O(8) quantum rotors on the chain with third neighbours

Each site of the infinite chain with third neighbours (short bonds join i to i + 1, and long bonds i to i + 3) has a unit vector n with 8 components, whose squared angular momentum L² has levels l(l + 6). A site has 2 short bonds and 2 long bonds.
H = ½ Σ L_i² − 16 Σ_short n_i·n_j − 1.6 Σ_long n_i·n_j.
Bound the ground-state energy per site, e.

Bounds are rounded outwards (lower ones down, upper ones up). Gaps come from the printed bounds.

Write the coupling as −17.6n·γn, where the matrix γ has 5/11 on short bonds and 1/22 on long bonds. Then −1 ≤ γ ≤ 1, and dropping L² gives e ≥ −17.6. Next give each bond the share |γ_ij| of its ends' kinetic energy. Its ground state is rotation invariant, and there it is |γ_ij| times the pendulum L² − 35.2 cos θ, with cos θ = n_i·n_j, which is tridiagonal on the zonal harmonics C_l, since cos θ C_l = ((l + 6)C_(l+1) + l C_(l−1))/(2l + 6). Its off-diagonal entries are negative, so putting any positive numbers in place of the C_l bounds it by the least ratio of a row's value to its C_l. Successive ratios C_l/C_(l−1) = 0.392, 0.31, 0.25, 0.212, 0.247, 1, 1, … give at least −13.8. The shares add up to ½ per site, so e ≥ −6.900.

Completing a square gives L_i² ≥ div F_i − F_i² for any tangent field F_i. For a matrix B = b(γ), let F_i be the part of (Bn)_i tangent to the sphere, and s = n_i·(Bn)_i. Then L_i² ≥ 7(B_ii − s) + s² − (Bn)_i², and s² − 7s ≥ −49/4. What is left of H is a quadratic form in unit vectors, which its extreme eigenvalue bounds, so
e ≥ (7/2) tr b − 49/8 − ½ max(b² + 35.2γ),
with the trace taken per site and the maximum over −1 ≤ γ ≤ 1. Closed walks, with steps u = 5/11 and v = 1/22, give tr γ² = 2u² + 2v² = 101/242, tr γ⁴ = 6u⁴ + 8u³v + 24u²v² + 6v⁴ ≈ 0.301 and tr γ⁶ = 20u⁶ + 60u⁵v + 180u⁴v² + 120u³v³ + 180u²v⁴ + 20v⁶ ≈ 0.246, while tr γ = tr γ³ = tr γ⁵ = 0.
b = 5.43 − 3.24γ has tr b = 5.43 and b² + 35.2γ = 29.4849 + 0.0136γ + 10.4976γ² ≤ 39.997, so e ≥ −7.119.
b = 6.03 − 3.35γ − 1.12γ² has tr b ≈ 5.56256 and b² + 35.2γ = 36.3609 − 5.201γ − 2.2847γ² + 7.504γ³ + 1.2544γ⁴ ≤ 37.634, so e ≥ −5.474.
b = 6.06 − 2.9γ − 1.2γ² − 0.72γ³ has tr b ≈ 5.55917 and b² + 35.2γ = 36.7236 + 0.052γ − 6.134γ² − 1.7664γ³ + 5.616γ⁴ + 1.728γ⁵ + 0.5184γ⁶ ≤ 36.738, so e ≥ −5.037.
The spherical model's b = √(35.461 − 35.2γ) has tr b ≥ 5.4909 by Gauss quadrature, so e ≥ −4.638.

From above, independent rotors with |ψ|² = exp(κ cos θ) have ⟨cos θ⟩ = m(κ) = I₄(κ)/I₃(κ) and energy (7/8)κm − 17.6m². At κ = 7.9, m = 0.6341 and e ≤ −2.693. The bound from a Jastrow state, |ψ|² = exp(−0.19 × potential energy), is only −2.868. Let |ψ|² be the distribution of the directions of Gaussian vectors, each component with covariance R = (35.2 + 0.57 − 35.2γ)^(−1/2). Their correlation ρ ≥ 0.43548 and 0.23661 across bonds gives ⟨n_i·n_j⟩ = (1225π/4096)ρ ₂F₁(½, ½; 5; ρ²) ≥ 0.41318 and 0.22293. The kinetic energy is ⅛ of the Fisher information under rotations, which forgetting the lengths can't raise. So it is at most 7(R_ii (R⁻¹)_ii − 1) ≤ 3.1675, and e ≤ 3.1675 − 16 × 0.41318 − 1.6 × 0.22293 ≤ −3.800.

The table collects the lower bounds, by the degree of b. Gaps to −3.800 are relative to the best trial state's |e|, 3.800.
method | e ≥ | gap | seconds
single bonds | −6.900 | 82% | –
degree 1 | −7.119 | 87% | 0.004
degree 2 | −5.474 | 44% | 0.009
degree 3 | −5.037 | 33% | 0.01
degree 5 | −4.781 | 26% | 0.03
degree 8 | −4.685 | 23% | 0.07
square root | −4.638 | 22% | 0.3
So −4.638 ≤ e ≤ −3.800. Second-order perturbation theory gives −(256 + 2.56)/56 ≈ −4.617, which isn't excluded. Spin waves give −17.6 + 7/2 × 5.450 ≈ 1.48, above a trial state.

With the coupling scaled, and the better lower bound's gap relative to the size of the upper bound:
factor | e ≥ (bonds) | e ≥ (square root) | e ≤ | state | gap
1/8 | −0.1699 | −0.0824 | −0.0707 | Jastrow | 17%
1/4 | −0.651 | −0.328 | −0.269 | Jastrow | 22%
1/2 | −2.262 | −1.283 | −1.007 | Gaussian | 27%
2 | −18.51 | −14.35 | −12.45 | Gaussian | 15%
4 | −45.16 | −38.38 | −34.89 | Gaussian | 10%
16 | −227.15 | −211.43 | −204.25 | product | 3.5%